Weighted clusters for the spin-1 bilinear-biquadratic model on the bond-decorated face-centred cubic lattice, b = −2

Spins 1 sit on the infinite face-centred cubic lattice with an extra site on every bond. Its 3D cell has seven sites (A, B1 to B6), and B1(0,−1,−1) is B1 shifted by (0,−1,−1) cells. Each cell's twelve bonds are equivalent, with J = 1: A–B1, A–B1(0,−1,−1), A–B2, A–B2(0,−1,0), A–B3, A–B3(−1,0,−1), A–B4, A–B4(−1,1,0), A–B5, A–B5(0,0,1), A–B6, A–B6(1,0,0).
H = Σ J [Sᵢ·Sⱼ + b (Sᵢ·Sⱼ)²] counts each bond once, with b = −2 and ħ = 1. Bound the ground-state energy per site, e.

Bounds are rounded outwards (lower ones down, upper ones up). Unless stated otherwise, gaps and percentages come from the printed numbers.

Let c be the mean of ⟨S·S⟩ over the bonds and q that of ⟨(S·S)²⟩ over the bonds. Then e = (12/7)c − (24/7)q. One bond has S·S = −2, −1, 1 at total spin 0, 1, 2, with levels −10, −3, −1. Term by term, e ≥ −(12/7) × 10 > −17.1429.

Any state bounds e from above. These repeat a unit along the given cell vectors, perhaps with commuting or disjoint gates on top, so that interval arithmetic can evaluate them on the infinite lattice.
optimized unit | repeated by | e ≤
seven unentangled spins | (1,0,0) (0,1,0) (0,0,1) | −8.5714
one 7-site cluster | (1,0,0) (0,1,0) (0,0,1) | −8.8577
one 7-site cluster joined by one 3-site gate | (1,0,0) (0,1,0) (0,0,1) | −8.9465

For Anderson's cluster bound, spread one cell's total couplings, 12 for c and −24 for q, over the matching terms in a cluster, to make an operator W. Averaged over its symmetry copies, ⟨W⟩ = 7e in the ground state, so e ≥ λ/7 for its lowest eigenvalue λ. The weights can be tuned, and other terms added with weights that cancel over equivalent places, since neither changes that average. These are six of 35 clusters tried with tuned weights, each the best trade-off of bound and simplicity in its size range, except V, picked as a weaker contrast:
I, A with three of its twelve neighbours: A, B1(0,−1,−1), B6, B6(1,0,0)
II, a bond with three of its twelve neighbours: A, B1, B1(0,−1,−1), B6, B6(1,0,0)
III, A with six of its twelve neighbours: A, B6, B6(1,0,0), B2, B3, B5(0,0,1), B4(−1,1,0)
IV, A with seven of its twelve neighbours: A, B1(0,−1,−1), B6, B6(1,0,0), B4, B5, B2(0,−1,0), B3(−1,0,−1)
V, an octagon: A, B1, A(0,1,1), B6(0,1,1), A(−1,1,1), B1(−1,0,0), A(−1,0,0), B6
VI, a bond with eight of its twelve neighbours: A, B1, A(0,1,1), B1(0,−1,−1), B6, B6(1,0,0), B4, B5, B2(0,−1,0), B3(−1,0,−1)

The table has certified lower bounds on e, with the number of free weights in brackets. The gap is from a row's best bound to the best trial state's energy, relative to 4.3751, that state's depth below the infinite-temperature energy −32/7.
cluster | sites | bonds | equal weights | tuned weights | added pair terms | added four-site terms | gap | seconds
I | 4 | 3 | −11.1122 | −11.1122 (2) | none free | none free | 50% | <0.1
II | 5 | 4 | −10.4340 | none free | none free | none free | 34% | <0.1
III | 7 | 6 | −9.7823 | −9.7823 (2) | −9.7823 (6) | −9.7823 (8) | 19% | 0.1
IV | 8 | 7 | −9.6014 | −9.6014 (4) | −9.6014 (12) | −9.6014 (31) | 15% | 0.5
V | 8 | 8 | −11.7900 | none free | none free | none free | 65% | 0.1
VI | 10 | 9 | −9.9878 | −9.4650 (8) | −9.4578 (22) | not run | 12% | 11
On VI, tuned weights close 50% of the gap from −9.9878 and added pair terms 0.69%. The 7 sites of III beat the 8 of V by 2.0077.

Number the sites of VI from 1 to 10. Each row's terms share its weight evenly.
for | terms | equal weight | mean in a ground state of that W | tuned weight
c | 1–2 | 4/3 | −0.467 | 1.71
c | 1–4 | 4/3 | −1.071 | 1.49
c | 1–5, 1–6 | 8/3 | −1.071 | 2.99
c | 1–7, 1–8, 1–9, 1–10 | 16/3 | −1.071 | 5.97
c | 2–3 | 4/3 | −1.923 | −0.16
q | 1–2 | −8/3 | 1.715 | −2.88
q | 1–4 | −8/3 | 2.249 | −2.98
q | 1–5, 1–6 | −16/3 | 2.249 | −5.95
q | 1–7, 1–8, 1–9, 1–10 | −32/3 | 2.249 | −11.91
q | 2–3 | −8/3 | 3.819 | −0.28
Equal weights let q be 1.715 on 1–2 but 3.819 on the equivalent 2–3. Tuning gives these two terms the weights −2.9 and −0.28, and both means become 2.227 in a mixture of the tuned W's lowest states. For total Sᶻ = 6, 7, 8, 9, 10, W's lowest levels are −66.2560, −66.2560, −66.2560, −25.6810, −12.0000, and no other sector goes below the least of them. With these rounded weights, interval Cholesky factorization proves W ≥ −66.2561, so e ≥ −9.4652. The table's −9.4650 comes from a separate certificate, with the weights tuned to seven decimals.

That optimum still tells apart operators that the lattice makes equivalent. Added terms equalize the sets (a) and (b) in turn, each the best of up to four tried, using four of the 14 further free weights.
set | added terms | mean just before its turn | weight
(a) | S·S on 2–7, 2–8, 2–9, 2–10 | 0.978 | −7.1
(a) | S·S on 5–7, 5–8, 6–9, 6–10 | 0.983 | 5.3
(a) | S·S on 7–10, 8–9 | 0.983 | 1.8
(b) | S·S on 2–5, 2–6 | 0.974 | −3.6
(b) | S·S on 4–5, 4–6 | 0.982 | 1.5
(b) | S·S on 7–8, 9–10 | 0.982 | 2.1
The ten earlier weights are now −0.1, 1.8, 3.7, 7.2, −0.6, −4.4, −2.7, −5.2, −10.6, −1.1. With this rounding, W ≥ −66.2124, so e ≥ −9.4590, a gain of 0.0062. With unrounded weights, the two steps bring 63% and 37% of the gain. The table's −9.4578 comes from a separate certificate, with all 22 free weights tuned to seven decimals.

The best lower bound is the table's entry for VI with added pair terms, whose certificate isn't printed. So −9.4578 ≤ e ≤ −8.9465, which is 0.3751 to 0.8864 below the unentangled state's −8.5714.
uncertified mean | optimum of cluster VI | best trial state | difference × coefficient in e
c | −1.0672 | −1.0246 | 0.0730
q | 2.2249 | 2.0971 | 0.4382
The last column adds up to 0.5112, which differs from cluster VI's gap of 0.5113 owing to rounding.

Retuning cluster IV, without added terms, at other values of b gives these bounds, beside its uncertified means:
b | e ≥ | c | q
−3.5 | −15.4373 | −1.04 | 2.27
−3 | −13.4887 | −1.05 | 2.27
−2.5 | −11.5430 | −1.06 | 2.27
−1.5 | −7.6659 | −1.09 | 2.25
−1 | −5.7405 | −1.11 | 2.24
0 | −1.9592 | −1.14 | 2.15
Used as a trial state at another b, the original ground state has energy e + ((12/7)q)(b + 2), which can't be below that row's bound. Since e ≤ −8.9465, b = 0 gives q ≥ (−1.9592 + 8.9465)/(24/7) ≥ 2.037 and b = −3.5 gives q ≤ (−15.4373 + 8.9465)/(−18/7) ≤ 2.525.